The best order of 6 unequal inverse-square repellers in a linear harmonic trap

6 classical particles move on the x axis: 3 of kind A (charge q = 1, trap energy 0.5x²), 1 of kind B (charge q = 2, trap energy x²) and 2 of kind C (charge q = 4, trap energy 2x²). A pair at distance r adds qq′/r². Find the order in the ground state, and enclose its energy E₀.

Bounds, including the cost of other orders, are rounded outwards (lower ones down, upper ones up), and the closest rival's energy down and its slack up. Percentages come from the printed bounds.

Clusters first. Write each trap energy as kx²/2. The k total 13, so Lagrange's identity bounds the trap energy below by Σ_pairs kk′r²/26, and each pair can be minimized alone.
pair | number | energy | best r | minimum
AA | 3 | (1/26)r² + 1/r² | 2.258 | 0.3922
AB | 3 | (1/13)r² + 2/r² | 2.258 | 0.7845
AC | 6 | (2/13)r² + 4/r² | 2.258 | 1.5689
BC | 2 | (4/13)r² + 8/r² | 2.258 | 3.1379
CC | 1 | (8/13)r² + 16/r² | 2.258 | 6.2757
So E₀ ≥ 25.49. The sum of a triple's three such pair energies has the minimum (certified as below) AAA 1.441 (×1), ABA 2.287 (×3), ACA 3.903 (×6), ACB 6.188 (×6), ACC 10.666 (×3), BCC 14.899 (×1). Each pair lies in 4 triples, and dividing the total by 4 gives E₀ ≥ 28.93. The 15 clusters of 4, divided by 6, give 32.37. The 6 clusters of 5, divided by 4, give 35.59.

In a fixed order each pair energy is convex in x′ − x, so it lies above its tangent at trial positions, a constant force 2qq′/r³. The particles then decouple. With G the net force on one from the others, minimizing kx²/2 − Gx gives E ≥ E_trial − Σ (kx − G)²/(2k) for that whole order. Take AACCBA at −3.2, −2.25, −1, 0.58, 1.98, 3.15. For each later particle, a row gives the distance, the pair energy and the force on that particle.
A₁ | 0.95, 1.10803, 2.333 | 2.2, 0.82645, 0.751 | 3.78, 0.27995, 0.148 | 5.18, 0.07454, 0.029 | 6.35, 0.0248, 0.008
A₂ | 1.25, 2.56, 4.096 | 2.83, 0.49944, 0.353 | 4.23, 0.11178, 0.053 | 5.4, 0.03429, 0.013
C₃ | 1.58, 6.40923, 8.113 | 2.98, 0.90086, 0.605 | 4.15, 0.23225, 0.112
C₄ | 1.4, 4.08163, 5.831 | 2.57, 0.60561, 0.471
B₅ | 1.17, 1.46103, 2.497
particle | G | kx | slack
A₁ | −3.269 | −3.2 | 0.0024
A₂ | −2.182 | −2.25 | 0.0023
C₃ | −3.983 | −4 | 3.6×10⁻⁵
C₄ | 2.312 | 2.32 | 8.0×10⁻⁶
B₅ | 4.021 | 3.96 | 0.00093
A₆ | 3.101 | 3.15 | 0.0012
The rows' pair energies sum to 2.31377 + 3.20551 + 7.54234 + 4.68724 + 1.46103, and the trap adds 19.20570. The minimum for AACCBA is therefore in [38.4087, 38.4156].

trial for AACCBA | lower | upper | gap/E₀
equal spacing 1.3 from −3.35, matched to the equilibrium | 22 | 40 | 47%
equilibrium rounded to 0.1 | 37.71 | 38.46 | 2.0%
equilibrium rounded to 0.01 | 38.4087 | 38.4156 | 0.018%
equilibrium rounded to 0.001 | 38.41497 | 38.41515 | 0.00047%
Measured from the final upper bound, the cluster bounds leave 34%, 25%, 16% and 7.4%.

The closest rival, AABCCA, taken at −3.35, −2.41, −1.42, −0.09, 1.51, 2.96, has the unbalanced forces 0.077, −0.091, 0.034, −0.062, −0.013, 0.015, so it can't go below its energy less its slack, 38.948 − 0.009 = 38.939. Certifying all 30 orders (up to reflection) at their equilibria, in interval arithmetic, took 0.05 s. The table has the lowest 14 and the highest two.
rank | order | spacings | E, at least
1 | AACCBA | 0.96, 1.25, 1.58, 1.40, 1.16 | 38.41513
2 | AABCCA | 0.93, 0.99, 1.33, 1.60, 1.45 | 38.947
3 | AACCAB | 0.96, 1.25, 1.57, 1.17, 1.03 | 39.052
4 | AACBCA | 0.95, 1.24, 1.30, 1.32, 1.44 | 39.208
5 | ABACCA | 1.14, 0.94, 1.11, 1.59, 1.45 | 39.273
6 | AAACCB | 0.92, 0.81, 1.15, 1.58, 1.52 | 39.285
7 | ABCACA | 1.16, 1.39, 1.10, 1.12, 1.44 | 39.341
8 | AACACB | 0.95, 1.24, 1.10, 1.10, 1.51 | 39.59
9 | ACACAB | 1.44, 1.12, 1.10, 1.16, 1.02 | 39.99
10 | ACCAAB | 1.45, 1.59, 1.10, 0.76, 0.99 | 40.10
11 | ACABCA | 1.43, 1.09, 0.87, 1.29, 1.43 | 40.40
12 | AABCAC | 0.93, 0.99, 1.31, 1.11, 1.15 | 40.63
13 | AAACBC | 0.92, 0.81, 1.14, 1.29, 1.36 | 40.68
14 | AAABCC | 0.91, 0.79, 0.91, 1.28, 1.64 | 40.90
29 | CAABAC | 1.08, 0.69, 0.82, 0.85, 1.10 | 44.76
30 | CAAABC | 1.08, 0.68, 0.67, 0.83, 1.30 | 45.14
The first equilibrium's energy is at most 38.41514. So 38.41513 ≤ E₀ ≤ 38.41514, and the ground state is AACCBA. Any inequivalent order costs at least 0.53 more, about 1.4% of E₀.